Temple and Schur bounds for Fe₄ as a sulfide-bridged chain

Sites 1, 4 are Fe³⁺ (s = 5/2); sites 2, 3 are Fe²⁺ (s = 2). H = Σ J Sᵢ·Sⱼ over 3 bonds (model values, cm⁻¹):
J = 250 on 1–2
J = 200 on 3–4
J = 130 on 2–3
Bound E(S), the lowest energy of total spin S, and find the ground state's spin.

Bounds are rounded outwards (lower ones down, upper ones up), and the squared elements w and the terms of Schur's sum are rounded up. Errors and differences come from the printed numbers.

With S(…) summing spins, H is H₀ = 250 S₁·S₂ + 200 S₃·S₄ plus V = 130 S₂·S₃. If S(1,2) and S(3,4) have spins a and b, H₀ has Kambe's levels ε = 125 a(a+1) + 100 b(b+1) − 3318.75. Also 130 S₂·S₃ ≥ −130×2×(2 + 1) = −780.

By Weyl, a sector's nth level is at least its nth ε − 780; ρ is this bound for n = 2. Its first Kambe state has ⟨H⟩ = η ≥ E, where each bond of V adds J × projection factors × the dot product of the groups it joins. V's squared elements w to other states follow from 6j symbols, and only nonzero ones are listed. Temple gives E ≥ η − Σw/(ρ − η) if η < ρ. The Schur complement gives E ≥ L if L < ρ and Σ w/(ε − 780 − L) ≤ η − L.

S = 0, 5 multiplets: (a, b) = (1/2, 1/2) at ε = −3150, (3/2, 3/2) at −2475, (5/2, 5/2) at −1350, (7/2, 7/2) at 225, …
  η = −3150 + 130×(−4/3)×(−4/3)×(−3/4) = −9970/3, between −3323.4 and −3323.3, and ρ = −3255.
  To (3/2, 3/2) at −2475: w = 130²×98/9 < 184023
  Temple: E ≥ −3323.4 − 184023/68.3 ≥ −6018, worse than Weyl's −3930.
  Schur: L = −3720 works, as 184023/465 ≤ 395.8 ≤ 396.6.

S = 1, 13 multiplets: (a, b) = (1/2, 1/2) at ε = −3150, (1/2, 3/2) at −2850, (3/2, 1/2) at −2775, (3/2, 3/2) at −2475, …
  η = −3150 + 130×(−4/3)×(−4/3)×(1/4) = −27830/9, between −3092.3 and −3092.2, and ρ = −3630.
  To (1/2, 3/2) at −2850: w = 130²×224/81 < 46736
  To (3/2, 1/2) at −2775: w = 130²×224/81 < 46736
  To (3/2, 3/2) at −2475: w = 130²×490/81 < 102235
  Temple fails, as η ≥ ρ.
  Schur: L = −3787 works, as 46736/157 + 46736/232 + 102235/532 ≤ 297.7 + 201.5 + 192.2 = 691.4 ≤ 694.7.

S = 2, 18 multiplets: (a, b) = (1/2, 3/2) at ε = −2850, (3/2, 1/2) at −2775, (3/2, 3/2) at −2475, (1/2, 5/2) at −2350, …
  η = −2850 + 130×(−4/3)×(2/15)×(3/4) = −8602/3, between −2867.4 and −2867.3, and ρ = −3555.
  To (3/2, 1/2) at −2775: w = 130²×49/9 < 92012
  To (3/2, 3/2) at −2475: w = 130²×28/225 < 2104
  To (1/2, 5/2) at −2350: w = 130²×64/25 = 43264
  To (3/2, 5/2) at −1975: w = 130²×98/25 = 66248
  Temple fails, as η ≥ ρ.
  Schur: L = −3692 works, as 92012/137 + 2104/437 + 43264/562 + 66248/937 ≤ 671.7 + 4.9 + 77 + 70.8 = 824.4 ≤ 824.6. Weyl's −3630 is better.

S = 3, 20 multiplets: (a, b) = (3/2, 3/2) at ε = −2475, (1/2, 5/2) at −2350, (5/2, 1/2) at −2150, (3/2, 5/2) at −1975, …
  η = −2475 + 130×(2/15)×(2/15)×(9/4) = −2469.8, and ρ = −3130.
  To (1/2, 5/2) at −2350: w = 130²×28/5 = 94640
  To (5/2, 1/2) at −2150: w = 130²×28/5 = 94640
  To (3/2, 5/2) at −1975: w = 130²×64/625 < 1731
  To (5/2, 3/2) at −1850: w = 130²×64/625 < 1731
  To (5/2, 5/2) at −1350: w = 130²×1296/625 < 35044
  Temple fails, as η ≥ ρ.
  Schur: L = −3304 works, as 94640/174 + 94640/374 + 1731/549 + 1731/674 + 35044/1174 ≤ 544 + 253.1 + 3.2 + 2.6 + 29.9 = 832.8 ≤ 834.2. Weyl's −3255 is better.

Diagonalization certifies −3515.258 ≤ E(0) ≤ −3515.257. Errors from that upper end, relative to η − E ≈ −3323.3 + 3515.257 = 191.957, with Schur and Ritz keeping the lowest Kambe states exactly:
  Weyl: ≥ −3930 (216%)
  Temple: ≥ −6018 (1304%)
  1 state: ≥ −3720 (107%), ≤ −3323.3 (100%)
  2 states: ≥ −3520.8 (2.9%), ≤ −3503 (6.4%)
  3 states: ≥ −3515.279 (0.011%), ≤ −3515.11 (0.077%)
Second-order perturbation theory, −3323.3 − 184023/675 ≈ −3596, is too low by 42% of η − E.

For other spins Weyl gives E(4) ≥ −2755 from (3/2, 5/2), E(5) ≥ −2130 from (5/2, 5/2), E(6) ≥ −1430 from (5/2, 7/2), and no less for the rest. That leaves S = 0, 1 and 2 open. With every sector diagonalized, E(0) ≤ −3515.257 and any other spin has E ≥ −3437.6, so 0 is lowest, by at least 77.657 cm⁻¹.